Casimir bounds for Ni₅Fe as a Möbius ladder with 3 rungs

Sites 1…5 are Ni²⁺ (s = 1); site 6 is Fe³⁺ (s = 5/2). H = Σ J Sᵢ·Sⱼ over 9 bonds (model values, cm⁻¹):
J = 40 on 1–6, 3–6, 5–6
J = 20 on 1–2, 2–3, 3–4, 4–5
J = 12 on 1–4, 2–5
Bound E₀, the lowest of its 1458 energies, by splitting H into solvable pieces.

Bounds are rounded outwards (lower ones down, upper ones up). Gaps, the slack and its shares come from the printed numbers.

If H is a sum of pieces, E₀ is at least the sum of their lowest eigenvalues. S(A) sums the spins on the sites A, so S(A)² = Σ s(s+1) + 2Σ Sᵢ·Sⱼ. Two such spins of sizes a and b, coupled to c (written a ⊗ b → c), have S(A)·S(B) = [c(c+1) − a(a+1) − b(b+1)]/2. Images are under (1 5)(2 4).

Minimizing each bond, E₀ ≥ −4×20×1×(1 + 1) − 2×12×1×(1 + 1) − 3×40×1×(5/2 + 1) = −628. That would need S₁·S(2,4,6) = −2×2 − 3.5 = −7.5, below its minimum −5.5.

A star is a site with some of its neighbours. A linear program shares the couplings among stars:
  12 S₁·S(2,4,6) ≥ −12×1×(9/2 + 1) = −66; likewise S₅·S(2,4,6)
  20 S₃·S(2,4,6) ≥ −20×1×(9/2 + 1) = −110
  20 S₆·S(1,3,5) ≥ −20×(5/2)×(3 + 1) = −200
  8 S₁·S(2,6) ≥ −8×1×(7/2 + 1) = −36; likewise S₅·S(4,6)
Pairs in several pieces get their full J: 12 + 8 = 20 on 1–2; 20 + 12 + 8 = 40 on 1–6; 2×20 = 40 on 3–6 (and pairs equivalent by symmetry). So E₀ ≥ −2×66 − 110 − 200 − 2×36 = −514. Bicliques such as S(1,3,5)·S(2,4,6) gain nothing.

Any state's mean energy bounds E₀ from above. A collinear state with 2, 4, 6 down satisfies every bond and gives −3×100 − 4×20 − 2×12 = −404. In a coupled state Sᵢ acts as gᵢS(A) (projection theorem), with g = 1 at first. Joining A to B adds the energy K times the product S(A)·S(B), where K = Σ J gᵢgⱼ over the bonds between them:
  Align S(1,3,5) to 3: g = 1/3.
  Align S(2,4,6) to 9/2: g = 2/9 for s = 1 and 5/9 for s = 5/2.
  S(1,3,5) with S(2,4,6), 3 ⊗ 9/2 → 3/2: product (3.75 − 12 − 24.75)/2 = −16.5, K = 4×20×(2/9)×(1/3) + 2×12×(2/9)×(1/3) + 3×40×(1/3)×(5/9) = 808/27, energy −4444/9.
So E₀ ≤ −4444/9, with S = 3/2.

method | certified E₀ | relative gap to −500.08
9 bonds | ≥ −628.00 | 26%
+ 24 stars | ≥ −514.00 | 2.8%
+ 16 bicliques | ≥ −514.00 | 2.8%
+ mixtures of S(A)², S(B)², S(A)·S(B) (<0.1 s) | ≥ −514.00 | 2.8%
SDP, ⟨O†O⟩ ≥ 0 for O linear in the spins (9 moments, <0.1 s) | ≥ −710.00 | 42%
SDP, O quadratic (75 moments, <0.1 s) | ≥ −500.71 | 0.13%
collinear | ≤ −404.00 | 19%
coupled | ≤ −493.77 | 1.3%
diagonalization (blocks ≤ 51, <0.1 s) | −500.09 to −500.08 | 0

Uncertified ⟨Sᵢ·Sⱼ⟩, averaged over images, in the ground state (coupled state in brackets): −1.15 (−1.22) on 1–2, −1.06 (−1.22) on 1–4, −3.21 (−3.06) on 1–6, −1.13 (−1.22) on 2–3, −3.17 (−3.06) on 3–6. The last split's slack, −500.08 + 514 = 13.92, divides among its pieces by how far their means in that state (from unrounded correlations) exceed their minima:
piece | mean | minimum | share with images
20 S₆·S(1,3,5) | −191.75 | −200 | 59%
8 S₁·S(2,6) | −34.87 | −36 | 16%
12 S₁·S(2,4,6) | −64.97 | −66 | 15%
20 S₃·S(2,4,6) | −108.66 | −110 | 10%

Diagonalization finds S = 3/2 for the ground state. It puts other total spins, led by 1/2, above −455.82, so at least 44.26 cm⁻¹ higher.